Uncertainty principles compared for a three-term power-law potential in five dimensions

(a) A particle in five dimensions has H = −∇² + V with V = r³/2 − 10/r + 10/r² (ħ²/2m = 1). E₀ is its lowest energy. Find which inequalities for the kinetic energy T bound E₀, and how well.
(b) A particle in five dimensions has H = −∇² + V with V = r³/2 − 10/r + 14/r² (ħ²/2m = 1). E₀ is its lowest energy with angular momentum ℓ = 1. The rest is as in (a).

Bounds are rounded outwards (lower ones down, upper ones up). Gaps and percentages come from the rounded numbers as printed.

(a) The ground state has no node, so work among radial states. Here ∇²ψ = ψ″ + 4ψ′/r, with weight r⁴.

The radial field r^q has divergence (q + 4)r^(q − 1), so Cauchy–Schwarz gives 4T⟨r^(2q)⟩ ≥ (q + 4)²⟨r^(q − 1)⟩². The power means ⟨r^k⟩^(1/k) grow with k.

Hardy, q = −1. T ≥ (9/4)⟨1/r²⟩, so H ≥ U = r³/2 − 10/r + 49/(4r²), and
  r²(U − 5/12) = r⁵/2 − 5r²/12 − 10r + 49/4 = r(r − 3/2)²(r²/2 + 3r/2 + 27/8) + (19/3)(r − 1689/1216)² + 2437/77824 ≥ 0
gives E₀ ≥ 5/12 > 0.416.

Coulomb, q = 0. With s = 1/⟨1/r⟩, T ≥ 4/s², while ⟨r³⟩ ≥ s³, ⟨1/r⟩ = 1/s and ⟨1/r²⟩ ≥ 1/s². So ⟨H⟩ ≥ F = s³/2 − 10/s + 14/s², and
  s²(F − 19/16) = s⁵/2 − 19s²/16 − 10s + 14 = (s − 3/2)²(s³/2 + 3s²/2 + 27s/8 + 2007/512) + (841/512)(s − 103/58)² ≥ 0
gives E₀ ≥ 19/16 > 1.187.

Heisenberg, q = 1. With s = √⟨r²⟩, T ≥ 25/(4s²). But ⟨1/r⟩ ≥ 1/s points the wrong way for −10/r, so the minimum of s³/2 − 10/s + 65/(4s²), about 2.144, is not shown to be a bound.

Sharing T. A share α holds off the attraction, as αT − 10⟨1/r⟩ ≥ −25/(4α) by q = 0, and the rest uses q = 1, with s = √⟨r²⟩ and T ≥ 25/(4s²). The best share is near 1. For α = 11/12 the rest is at least F = s³/2 + 505/(48s²), and
  s²(F − 243/40) = s⁵/2 − 243s²/40 + 505/48 = (s − 5/3)²(s³/2 + 5s²/3 + 25s/6 + 1051/7080) + (96721/31860)(s − 1135/622)² ≥ 0
gives E₀ ≥ −75/11 + 243/40 = −327/440 > −0.744.

Upper bound. The mean energy of any trial state is at least E₀. The state ψ = r² e^(−a²r²/2) has ⟨rⁿ⁺²⟩/⟨rⁿ⟩ = (n + 9)/(2a²) and ⟨r⟩ = 128/(35√π·a), and kinetic energy 23a²/14. So ⟨H⟩ = 23a²/14 + 64/(7√π·a³) − 64a/(7√π) + 20a²/7, which has a minimum near a = 1.26, and a = 5/4 gives E₀ ≤ 575/224 + 4096/(875√π) − 80/(7√π) + 125/28 < 3.225.

So 1.187 ≤ E₀ ≤ 3.225, a gap of 52% of the zero-point energy (3.89). Numerically (uncertified) E₀ ≈ 3.1950. On the same scale the lower bounds 0.416, 1.187 and −0.744 miss it by 71%, 52% and 101%, and the upper by 0.77%.

(b) Writing ψ = rYf(r), with Y a spherical harmonic, makes f a radial function in 7 dimensions, with ∇²f = f″ + 6f′/r and weight r⁶.

The radial field r^q has divergence (q + 6)r^(q − 1), so Cauchy–Schwarz gives 4T⟨r^(2q)⟩ ≥ (q + 6)²⟨r^(q − 1)⟩².

Hardy, q = −1. T ≥ (25/4)⟨1/r²⟩, so H ≥ U = r³/2 − 10/r + 81/(4r²), and
  r²(U − 7/2) = r⁵/2 − 7r²/2 − 10r + 81/4 = r(r − 5/3)²(r²/2 + 5r/3 + 25/6) + (311/54)(r − 1165/622)² + 3089/67176 ≥ 0
gives E₀ ≥ 7/2 = 3.5.

Coulomb, q = 0. With s = 1/⟨1/r⟩, T ≥ 9/s², while ⟨r³⟩ ≥ s³, ⟨1/r⟩ = 1/s and ⟨1/r²⟩ ≥ 1/s². So ⟨H⟩ ≥ F = s³/2 − 10/s + 23/s², and
  s²(F − 89/20) = s⁵/2 − 89s²/20 − 10s + 23 = (s − 9/5)²(s³/2 + 9s²/5 + 243s/50 + 3357/500) + (1/2)(s − 197/125)² + 297/62500 ≥ 0
gives E₀ ≥ 89/20 = 4.45.

Heisenberg, q = 1. With s = √⟨r²⟩, T ≥ 49/(4s²). But ⟨1/r⟩ ≥ 1/s points the wrong way for −10/r, so the minimum of s³/2 − 10/s + 105/(4s²), about 5.428, is not shown to be a bound.

Sharing T. A share α holds off the attraction, as αT − 10⟨1/r⟩ ≥ −25/(9α) by q = 0, and the rest uses q = 1, with s = √⟨r²⟩ and T ≥ 49/(4s²). The best share is near 0.87. For α = 3/4 the rest is at least F = s³/2 + 273/(16s²), and
  s²(F − 65/8) = s⁵/2 − 65s²/8 + 273/16 = s(s − 15/8)²(s²/2 + 15s/8 + 675/128) + (1295/256)(s − 11/6)² + 215s/24576 + 553/9216 ≥ 0
gives E₀ ≥ −100/27 + 65/8 = 955/216 > 4.421.

Upper bound. The state f = r² e^(−a²r²/2) has ⟨rⁿ⁺²⟩/⟨rⁿ⟩ = (n + 11)/(2a²) and ⟨r⟩ = 256/(63√π·a), and kinetic energy 43a²/18. So ⟨H⟩ = 43a²/18 + 256/(21√π·a³) − 512a/(63√π) + 28a²/9, which has a minimum near a = 1.23, and a = 5/4 gives E₀ ≤ 1075/288 + 16384/(2625√π) − 640/(63√π) + 175/36 < 6.384.

So 4.450 ≤ E₀ ≤ 6.384, a gap of 38% of the height above the bottom of the well (5.13). Numerically (uncertified) E₀ ≈ 6.3696. On the same scale the lower bounds 3.500, 4.450 and 4.421 miss it by 56%, 37% and 38%, and the upper by 0.28%.